A two-dimensional donor in a disc with a magnetic field and a flux line: Temple and Lehmann bounds

In effective atomic units, H = ½(−i∇ + A)² − 2/r acts in the 2D continuum region r < 1.5, with ψ = 0 at r = 1.5. The vector potential A_φ = 2r + 0.25/r describes a uniform field B = 4 and a line of 0.25 flux quanta at the centre. States go as e^(imφ). The wave function is regular at r = 0. Enclose E, the lowest level with m = −1. Levels are counted within that sector.

Bounds, including intermediate ones, are rounded outwards (lower ones down, upper ones up). Gaps and percentages come from the printed numbers.

If E < ρ ≤ E₂, the second level, then (H − E)(H − ρ) ≥ 0. That gives Temple's E ≥ ⟨H⟩ − variance/(ρ − ⟨H⟩) whenever ⟨H⟩ < ρ. Here ½(m/r + A_φ)² = (9/32)/r² − 1.5 + 2r², so the kinetic energy has angular momentum 3/4. The terms −1.5 + 2r² are at least −1.5. Removing the wall at r = 1.5 lowers every level, to the Coulomb level n = 3/4 + 3/2 = 9/4, so E₂ ≥ −2²/(2·2.25²) − 1.5 ≥ −1.896. A share 0.36 of the kinetic energy holds −2/r above its level n = 5/4, −1.28/0.36. The other 0.64 sees the empty cavity, whose second level exceeds 9.835, so E₂ ≥ 0.64·9.835 − 1.28/0.36 − 1.5 ≥ 1.238. The tangent 2/r ≤ (1/4)/r² + 4 turns the empty cavity's Bessel order 3/4 into 1/4. That function's second positive zero exceeds 5.906, so E₂ ≥ 5.906²/4.5 − 4 − 1.5 ≥ 2.251. Rounding down, take ρ = 2.2.

Put r = 1.5x and write the radial function as r^(3/4) f(x). On 0 < x < 1,
  Hf = [−4x f″ − 10f′ − (24 + 27x − 81x³)f]/(18x).
The measure is x^(5/2) dx, and f needs f(1) = 0. The first three basis functions are
  f₁ = 1 − x,  Hf₁ = −(7/9)/x − 1/6 + (3/2)x + (9/2)x² − (9/2)x³
  f₂ = x − x²,  Hf₂ = −(5/9)/x + 2/9 − (1/6)x + (3/2)x² + (9/2)x³ − (9/2)x⁴
  f₃ = x² − x³,  Hf₃ = −14/9 + (5/3)x − (1/6)x² + (3/2)x³ + (9/2)x⁴ − (9/2)x⁵
i, j | ⟨fᵢ, fⱼ⟩ | ⟨fᵢ, Hfⱼ⟩ | ⟨Hfᵢ, Hfⱼ⟩
1, 1 | 16/693 | −716/135135 | 64918486/392837445
1, 2 | 16/1287 | 7444/984555 | 5390366/30218265
2, 2 | 16/2145 | 1921396/130945815 | 4302134/19857717
1, 3 | 16/2145 | 16228/1700595 | ≈0.171971655
2, 3 | 16/3315 | 379604/26189163 | ≈0.230126997
3, 3 | 16/4845 | 4846636/334639305 | ≈0.267175277

Alone, f₁ has ⟨H⟩ = −179/780 ≈ −0.229 and variance 7.105. Subtracting 7.105/2.429 ≈ 2.925 gives E ≥ −3.16.
The 2×2 secular equation ε² − 6.29902ε − 7.63782 ≈ 0 has roots −1.0406 and 7.3397 (rounded up), so E ≤ −1.0406. Lehmann's vector, which maximizes the Temple bound, is near
  f = 3f₁ − 2f₂ = 3 − 5x + 2x²,
  Hf = −(11/9)/x − 17/18 + (29/6)x + (21/2)x² − (45/2)x³ + 9x⁴,
with ⟨H⟩ ≈ −0.9014 and variance 1.5994. Subtracting 1.5994/3.1014 ≈ 0.5157 gives E ≥ −1.418.
The 3×3 secular equation ε³ − 25.70369ε² + 95.92367ε + 138.9238 ≈ 0 has roots −1.1062, 6.0490 and 20.761 (rounded up), so E ≤ −1.1062. Lehmann's vector is near
  f = 25f₁ − 37f₂ + 16f₃ = 25 − 62x + 53x² − 16x³,
  Hf = (10/9)/x − 671/18 + (211/3)x + (163/3)x² − 255x³ + (477/2)x⁴ − 72x⁵,
with ⟨H⟩ ≈ −1.10608 and variance 0.007907. Subtracting 0.007907/3.306 ≈ 0.00239 gives E ≥ −1.10847.

More polynomials close the gap, which is given relative to Δ = E₂ − E ≈ 7.06:
functions | Ritz upper | Temple with Ritz's vector | Lehmann lower | gap/Δ | seconds
1 | −0.2 | −3.2 | −3.2 | 0.42 | 0.002
2 | −1.04 | −1.65 | −1.39 | 0.050 | 0.002
3 | −1.1062 | −1.1089 | −1.1084 | 3.1e-4 | 0.003
4 | −1.1063 | −1.1089 | −1.1078 | 2.1e-4 | 0.005
6 | −1.106379 | −1.106438 | −1.106409 | 4.2e-6 | 0.007
8 | −1.1063796888 | −1.1063797053 | −1.1063796965 | 1.1e-9 | 0.01

The lower bound that each floor gives, with three functions (the last is min Hψ/ψ for a polynomial with one node):
floor | ρ | Lehmann
free atom | −1.896 | no bound
shared kinetic energy | 1.238 | −1.10931
inverse-square tangent | 2.251 | −1.10831
local energy | 5.95 | −1.10641
At ρ = 2.2, raising the lower bound from −1.1084 to −1.1063796965 closes 92% of the 3-function gap.

Local-energy bounds on the lowest level at five values of m:
m | lower | upper
1 | 4.9481 | 4.9482
0 | −2.5307 | −2.5306
−1 | −1.1064 | −1.1063
−2 | 0.7713 | 0.7714
−3 | 2.4450 | 2.4451
So E lies above the lowest level of m = 0, and below every level of m = 1, −2 and −3.